The equation of state of the spinless t–V model on a chain with four-rings, hexagons and four sites per cell

Spinless fermions move on an infinite one-dimensional lattice with sites A, B, C and D in each cell. Each cell's bonds, with the far end's cell offset in brackets, are of five types:
  α: A–D, B–C
  β: B–D
  γ: A–C(1)
  δ: C–A(1)
  ζ: D–B(1)
Each site has three bonds.

  H = Σ_bonds [−t T_ij + V n_i n_j],

with T_ij = c†_i c_j + h.c. and n_i = c†_i c_i. Here t = 1 and V = 2. Let e(n) be the ground-state energy per site at n fermions per site. What do bounds on it prove about the chemical potential, the charge gap at n = 3/4 and phase separation?

Bounds are rounded outwards (lower ones down, upper ones up), and the lines' intercepts down; a tiny safety margin can shift even round values. Percentages come from the printed numbers.

Lower bounds come from Anderson's argument. In a symmetry-averaged state equivalent terms have equal means, so one cell of H − μ Σ n_i has the same mean as any cluster operator h with the same total coefficient for each type of term. That mean is at least the lowest level of h over all particle numbers. The equivalent sites are A ~ C and B ~ D. The coefficients are optimized on the sites A0 D0 B1 C1 D1 A2, and then on A0 B0 C0 D0 A1 B1 C1 D1 A2 B2 C2 D2 B3, in 3 s a point. Sites are named by position, so B1 is site B of cell 1. Upper bounds are from matrix-product states of bond dimension up to 56. The gap between the two is given relative to the energy that the upper bound gains over uncorrelated sites, filled at random.

At n = 3/4, with sites numbered from 1 as listed, the coefficients on six sites, at μ = 6.65, round to
  h = −0.6 T_12 − 1.4 T_34 − T_35 − T_14 − T_46 − T_23 + 1.26 n_1 n_2 + 2.74 n_3 n_4 + 2 n_3 n_5 + 2 n_1 n_4 + 2 n_4 n_6 + 2 n_2 n_3 − 3.23 n_1 − 7.83 n_4 − 2.24 n_6 − 3.23 n_2 − 7.83 n_3 − 2.24 n_5.
With 0, 1, 2, … fermions the lowest levels are about 0.00, −9.54, −14.26, −16.08, −16.324, −16.328, −14.60. The proved minimum gives e ≥ [−16.3285 + 6.65 × 3]/4 ≥ 0.905.

The table's other lower bounds, including all those on 13 sites, come from separate certificates that are not shown. Unless stated otherwise, what follows uses the better lower bound in each row. Each certificate holds at every density, as a line of slope μ below e(n).
n | lower bound, 6 sites | lower bound, 13 sites | upper bound | uncorrelated sites | gap | the better bound's line
1/8 | −0.376 | −0.345 | −0.323 | 0.047 | 5.9% | −0.051 − 2.353n
1/4 | −0.595 | −0.562 | −0.517 | 0.188 | 6.4% | −0.405 − 0.63n
3/8 | −0.616 | −0.558 | −0.486 | 0.422 | 7.9% | −0.856 + 0.794n
1/2 | −0.449 | −0.368 | −0.318 | 0.750 | 4.7% | −1.869 + 3.001n
7/12 | −0.086 | −0.015 | 0.077 | 1.021 | 9.7% | −2.782 + 4.743n
5/8 | 0.134 | 0.192 | 0.264 | 1.172 | 7.9% | −3.063 + 5.207n
3/4 | 0.905 | 0.938 | 0.983 | 1.688 | 6.4% | −4.03 + 6.624n
5/6 | 1.499 | 1.561 | 1.596 | 2.083 | 7.2% | −5.129 + 8.028n
7/8 | 1.874 | 1.905 | 1.927 | 2.297 | 5.9% | −5.404 + 8.353n
Exactly, e(0) = 0 and e(1) = 3.

Since e is convex, its slopes on either side of n lie between those of any chords to a lower and a higher density. The best chords give:
  n = 1/8: μ ≥ (−0.345 − 0)/0.125 ≥ −2.76 and μ ≤ (−0.517 + 0.345)/0.125 ≤ −1.37
  n = 1/4: μ ≥ (−0.562 + 0.323)/0.125 ≥ −1.92 and μ ≤ (−0.486 + 0.562)/0.125 ≤ 0.61
  n = 3/8: μ ≥ (−0.558 + 0.517)/0.125 ≥ −0.33 and μ ≤ (−0.318 + 0.558)/0.125 ≤ 1.92
  n = 1/2: μ ≥ (−0.368 + 0.486)/0.125 ≥ 0.94 and μ ≤ (0.264 + 0.368)/0.125 ≤ 5.06
  n = 7/12: μ ≥ (−0.015 + 0.318)/(1/12) ≥ 3.63 and μ ≤ (0.983 + 0.015)/(1/6) ≤ 5.99
  n = 5/8: μ ≥ (0.192 + 0.318)/0.125 ≥ 4.08 and μ ≤ (0.983 − 0.192)/0.125 ≤ 6.33
  n = 3/4: μ ≥ (0.938 − 0.264)/0.125 ≥ 5.39 and μ ≤ (1.596 − 0.938)/(1/12) ≤ 7.90
  n = 5/6: μ ≥ (1.561 − 0.983)/(1/12) ≥ 6.93 and μ ≤ (3 − 1.561)/(1/6) ≤ 8.64
  n = 7/8: μ ≥ (1.905 − 1.596)/(1/24) ≥ 7.41 and μ ≤ (3 − 1.905)/0.125 ≤ 8.76
The charge gap at n = 3/4, the jump of the slope, is at most 7.90 − 5.39 = 2.51. Chords cannot show that it is positive.

If two densities coexist, e is linear between them. That rules out these pairs, and any that enclose them:
  0 and 1/4: mixed with weights 1/2 and 1/2, they have energy at least −0.281, but e(1/8) ≤ −0.323;
  1/8 and 3/8: mixed with weights 1/2 and 1/2, they have energy at least −0.452, but e(1/4) ≤ −0.517;
  1/4 and 1/2: mixed with weights 1/2 and 1/2, they have energy at least −0.465, but e(3/8) ≤ −0.486;
  3/8 and 7/12: mixed with weights 2/5 and 3/5, they have energy at least −0.233, but e(1/2) ≤ −0.318;
  1/2 and 3/4: mixed with weights 1/2 and 1/2, they have energy at least 0.285, but e(5/8) ≤ 0.264;
  5/8 and 5/6: mixed with weights 2/5 and 3/5, they have energy at least 1.013, but e(3/4) ≤ 0.983;
  3/4 and 1: mixed with weights 1/2 and 1/2, they have energy at least 1.969, but e(7/8) ≤ 1.927.

At a given μ the density minimizes e − μn. A line a + sn and a trial value Φ of e − μn then require a + (s − μ)n ≤ Φ.
  At μ = 0 the state with n = 1/4 reaches −0.517, so n ≥ (−0.517 + 0.051)/(−2.353) ≥ 0.19 and n ≤ (−0.517 + 0.856)/0.794 ≤ 0.43.
  At μ = 2 the state with n = 1/2 reaches −1.318, so n ≥ (−1.318 + 0.856)/(0.794 − 2) ≥ 0.38 and n ≤ (−1.318 + 2.782)/(4.743 − 2) ≤ 0.54.
  At μ = 4 the state with n = 1/2 reaches −2.318, so n ≥ (−2.318 + 0.856)/(0.794 − 4) ≥ 0.45 and n ≤ (−2.318 + 3.063)/(5.207 − 4) ≤ 0.62.
  At μ = 6 the state with n = 3/4 reaches −3.517, so n ≥ (−3.517 + 2.782)/(4.743 − 6) ≥ 0.58 and n ≤ (−3.517 + 5.129)/(8.028 − 6) ≤ 0.80.